Proving Temple's hypothesis for ¹A′, ³A′ and ³A″ in LiHeH⁴⁺ (triangle with sides R and 3R/2 at 120°, R = 1.25 bohr)

Two electrons move in the continuum around fixed nuclei: H is a distance R from Li and He is 3R/2 from it, at an angle of 120°, where R = 1.25. In atomic units Ĥ = h₁ + h₂ + 1/r₁₂, with h = −∇²/2 − 1/r_H − 3/r_Li − 2/r_He. Energies omit the nuclear repulsion, 3/1.25 + 6/1.875 + 2/2.724 ≈ 6.334. The point group is Cs, with H at (1.46, 0, 0), Li at (0.30, −0.46, 0) and He at (−1.18, 0.70, 0). In each of the sectors ¹A′ (totally symmetric), ³A′ and ³A″ (transforming like z), the levels are E₀ ≤ E₁ ≤ …, with each multiplet counted once. How much repulsion must a bound on E₁ keep for Temple's inequality to bound E₀?

Bounds are rounded outwards (lower ones and ρ down, upper ones up). Gaps and widths come from the printed numbers, and the gaps are rounded up.

For a normalized ψ of K symmetrized correlated Gaussians, λ = ⟨Ĥ⟩ is an upper bound and r = (Ĥ − λ)ψ is the residual. If λ < ρ ≤ E₁, then (Ĥ − E₀)(Ĥ − ρ) ≥ 0, which gives Temple's E₀ ≥ λ − ‖r‖²/(ρ − λ). Even with half its kinetic energy, h is certified to stay above −12. So with T the electrons' kinetic energy and any s > 0, Ĥ + c ≥ (T + s)/2 for c = 24 + s/2. Dividing the product by Ĥ + c discounts the residual's short wavelengths, and gives the weighted bound E₀ ≥ λ − μ(ρ + c)/(ρ − λ) for a certified μ ≥ 2⟨r|(T + s)⁻¹|r⟩. Both norms are rounded up far enough to cover the rounding of λ.

The states of h below −1.15 are counted by the eigenvalues above 1 of its Birman–Schwinger kernel. Expanding that in 1518 Sturmians, with a bound on the rest, shows that eigenvalue number 19 is at most 0.98, so there are only 18: 13×a′ + 5×a″. Gaussian orbitals |i⟩ approximate those, and 6×a′ + 2×a″ more, marked °, allow for correlation. Bounds on their residuals prove h ≥ Σ eᵢ|i⟩⟨i| − 1.15(1 − P), where P projects on all 26. These are the main ones used below, with their radius about the centre of charge, their mean inverse distance from each kind of centre (which shows where they sit) and their e:

orbital | √⟨r²⟩ | ⟨1/r_H⟩ | ⟨1/r_Li⟩ | ⟨1/r_He⟩ | e
1a′ | 0.785 | 0.82 | 2.98 | 0.54 | −6.382
2a′ | 1.44 | 0.41 | 0.64 | 1.95 | −4.011
3a′ | 1.55 | 1.36 | 0.95 | 0.44 | −3.093
1a″ | 1.52 | 0.61 | 0.87 | 0.53 | −2.685
4a′ | 1.7 | 0.68 | 0.86 | 0.62 | −2.544
5a′ | 1.8 | 0.47 | 0.87 | 0.75 | −2.346
2a″ | 2.1 | 0.46 | 0.54 | 0.62 | −1.869
7a′ | 2.7 | 0.36 | 0.45 | 0.61 | −1.740
3a″ | 2.4 | 0.47 | 0.51 | 0.41 | −1.620
9a′ | 3.0 | 0.52 | 0.49 | 0.32 | −1.507
4a″ | 3.1 | 0.38 | 0.47 | 0.34 | −1.426
5a″ | 3.1 | 0.38 | 0.38 | 0.41 | −1.174
6a″° | 2.1 | 0.48 | 0.76 | 0.82 | −0.940
16a′° | 2.2 | 0.67 | 1.10 | 0.96 | −0.575

Without repulsion a configuration has its bare energy, the sum of its e. A state with an electron outside P is only known to lie above −6.382 − 1.15 = −7.532, a ceiling on every bound from these orbitals. Bazley's projection restores part of the repulsion: by Cauchy–Schwarz, 1/r₁₂ is at least the operator that is (Q r₁₂ Q)⁻¹ on a set Q of configurations and 0 elsewhere, so that replacement lowers every level. A bound is set either by an eigenvalue of the matrix inside Q or by something left outside. Q starts from the lowest two configurations. Each later step adds the lowest one outside if that holds the bound down, and otherwise the one that gains most at that step. The first few give a certificate: with their bare energies D on a diagonal and a rounded matrix M ≥ Q r₁₂ Q, completing squares in D + M⁻¹ − x leaves as many negative ones as there are eigenvalues below x. That is done with the exact M⁻¹ and shown rounded, without terms under 0.0005, and rounding M and x can leave it a little below the table's row for the same configurations. The conclusions use each table's last row, and not these short certificates. Each table also shows how far below λ the two bounds on E₀ fall with that ρ, rounded up.

¹A′ has 19·20/2 (a′⊗a′) + 7·8/2 (a″⊗a″) = 218 configurations. With K = 256 (44 s), λ = −11.0579887, ‖r‖² = 0.340, s = 5, c = 26.5 and μ = 3.41×10⁻⁶.

added to Q | its bare energy | ρ set by | ρ | ρ − λ | Temple gap | weighted gap
nothing |  | 1a′ 2a′ | −10.393 | 0.6649887 | 0.512 | 0.0000826
(1a′)² | −6.382 − 6.382 = −12.764 | 1a′ 2a′ | −10.393 | 0.6649887 | 0.512 | 0.0000826
1a′ 2a′ | −6.382 − 4.011 = −10.393 | Q's matrix | −9.837 | 1.2209887 | 0.279 | 0.0000466
1a′ 5a′ | −6.382 − 2.346 = −8.728 | Q's matrix | −9.827 | 1.2309887 | 0.277 | 0.0000462
1a′ 7a′ | −6.382 − 1.740 = −8.122 | Q's matrix | −9.819 | 1.2389887 | 0.275 | 0.0000460
1a′ 4a′ | −6.382 − 2.544 = −8.926 | Q's matrix | −9.814 | 1.2439887 | 0.274 | 0.0000458
(2a′)² | −4.011 − 4.011 = −8.022 | Q's matrix | −9.810 | 1.2479887 | 0.273 | 0.0000457
all 218 |  | Q's matrix | −9.785 | 1.2729887 | 0.268 | 0.0000448

Dropping the repulsion already gives ρ > λ. For the first three, with x = −9.828:

rows of M | rows of M⁻¹, to four decimals | diagonal of D + M⁻¹ − x
0.736  −0.123  −0.169 | 1.4127  0.1142  0.1523 | −1.5233
−0.123  1.837  −0.236 | 0.1142  0.5632  0.0872 | −0.0018
−0.169  −0.236  1.745 | 0.1523  0.0872  0.5996 | 1.6996

The quadratic form is about 1.700(v₃ + 0.090v₁ + 0.051v₂)² − 1.537(v₁ − 0.069v₂)² + 0.0011v₂². Outside Q nothing is below 1a′ 3a′ at −9.475, so E₁ ≥ −9.828, against the table's −9.827.

³A′ has 19·18/2 (a′⊗a′) + 7·6/2 (a″⊗a″) = 192 configurations. With K = 256 (47 s), λ = −9.8135414, ‖r‖² = 0.282, s = 5, c = 26.5 and μ = 5.36×10⁻⁶.

added to Q | its bare energy | ρ set by | ρ | ρ − λ | Temple gap | weighted gap
nothing |  | 1a′ 3a′ | −9.475 | 0.3385414 | 0.833 | 0.0002696
1a′ 2a′ | −6.382 − 4.011 = −10.393 | 1a′ 3a′ | −9.475 | 0.3385414 | 0.833 | 0.0002696
1a′ 3a′ | −6.382 − 3.093 = −9.475 | 1a′ 4a′ | −8.926 | 0.8875414 | 0.318 | 0.0001062
1a′ 4a′ | −6.382 − 2.544 = −8.926 | Q's matrix | −8.807 | 1.0065414 | 0.281 | 0.0000943
1a′ 9a′ | −6.382 − 1.507 = −7.889 | Q's matrix | −8.795 | 1.0185414 | 0.277 | 0.0000932
1a′ 16a′° | −6.382 − 0.575 = −6.957 | Q's matrix | −8.789 | 1.0245414 | 0.276 | 0.0000927
3a′ 5a′ | −3.093 − 2.346 = −5.439 | Q's matrix | −8.784 | 1.0295414 | 0.274 | 0.0000923
all 192 |  | Q's matrix | −8.746 | 1.0675414 | 0.265 | 0.0000892

Dropping the repulsion already gives ρ > λ. For the first three, with x = −8.808:

rows of M | rows of M⁻¹, to four decimals | diagonal of D + M⁻¹ − x
1.887  −0.034  −0.184 | 0.5361  0.0119  0.0613 | −1.0489
−0.034  1.497  0.006 | 0.0119  0.6683  −0.0011 | 0.0013
−0.184  0.006  1.609 | 0.0613  −0.0011  0.6285 | 0.5105

The quadratic form is about −1.049(v₁ − 0.011v₂ − 0.058v₃)² + 0.514(v₃ − 0.001v₂)² + 0.0014v₂². Outside Q nothing is below 1a′ 5a′ at −8.728, so E₁ ≥ −8.808, against the table's −8.807.

³A″ has 19·7 (a′⊗a″) = 133 configurations. With K = 256 (67 s), λ = −8.350267, ‖r‖² = 0.473, s = 5, c = 26.5 and μ = 2.96×10⁻⁵.

added to Q | its bare energy | ρ set by | ρ | ρ − λ | Temple gap | weighted gap
nothing |  | 1a′ 2a″ | −8.251 | 0.099267 | 4.77 | 0.005442
1a′ 1a″ | −6.382 − 2.685 = −9.067 | 1a′ 2a″ | −8.251 | 0.099267 | 4.77 | 0.005442
1a′ 2a″ | −6.382 − 1.869 = −8.251 | 1a′ 3a″ | −8.002 | 0.348267 | 1.36 | 0.001573
1a′ 3a″ | −6.382 − 1.620 = −8.002 | 1a′ 4a″ | −7.808 | 0.542267 | 0.873 | 0.001021
1a′ 4a″ | −6.382 − 1.426 = −7.808 | Q's matrix | −7.792 | 0.558267 | 0.848 | 0.000992
1a′ 6a″° | −6.382 − 0.940 = −7.322 | Q's matrix | −7.775 | 0.575267 | 0.823 | 0.000964
1a′ 5a″ | −6.382 − 1.174 = −7.556 | Q's matrix | −7.774 | 0.576267 | 0.821 | 0.000962
all 133 |  | Q's matrix | −7.765 | 0.585267 | 0.809 | 0.000948

Dropping the repulsion already gives ρ > λ. For the first three, with x = −7.793:

rows of M | rows of M⁻¹, to four decimals | diagonal of D + M⁻¹ − x
1.554  −0.216  −0.127 | 0.6551  0.0628  0.0348 | −0.6189
−0.216  2.238  0.030 | 0.0628  0.4529  −0.0024 | −0.0051
−0.127  0.030  2.337 | 0.0348  −0.0024  0.4298 | 0.2208

The quadratic form is about −0.619(v₁ − 0.101v₂ − 0.056v₃)² + 0.223(v₃ + 0.005v₂)² + 0.0013v₂². Outside Q nothing is below 1a′ 4a″ at −7.808, so E₁ ≥ −7.808.

Below, E₀ is enclosed by λ and the smallest gap. Separate Ritz calculations bound E₁ from above. The width of E₀'s enclosure is given relative to the ionization energy (the ion's ground energy, from a separate trial function, less this level's upper bound: −6.379 + 11.057 = 4.678 for ¹A′, −6.379 + 9.813 = 3.434 for ³A′, −6.379 + 8.350 = 1.971 for ³A″).

sector | leading configurations of E₀ → E₁ (uncertified) | E₀ | width | E₁ | E₁ − E₀
¹A′ | (1a′)² (96%) → 1a′ 2a′ (96%) | [−11.0580335, −11.0579887] | 0.00096% | [−9.785, −9.755] | [1.272, 1.304]
³A′ | 1a′ 2a′ (99%) → 1a′ 3a′ (98%) | [−9.8136306, −9.8135414] | 0.0026% | [−8.746, −8.719] | [1.067, 1.095]
³A″ | 1a′ 1a″ (95%) → 1a′ 2a″ (96%) | [−8.351215, −8.350267] | 0.048% | [−7.765, −7.728] | [0.585, 0.624]

The second Ritz value of ψ's Gaussians, −8.684 in ³A′, is above E₁ and would be a false ρ. The lowest triplet is ³A′, as the same methods give ³A″ ≥ −8.351215.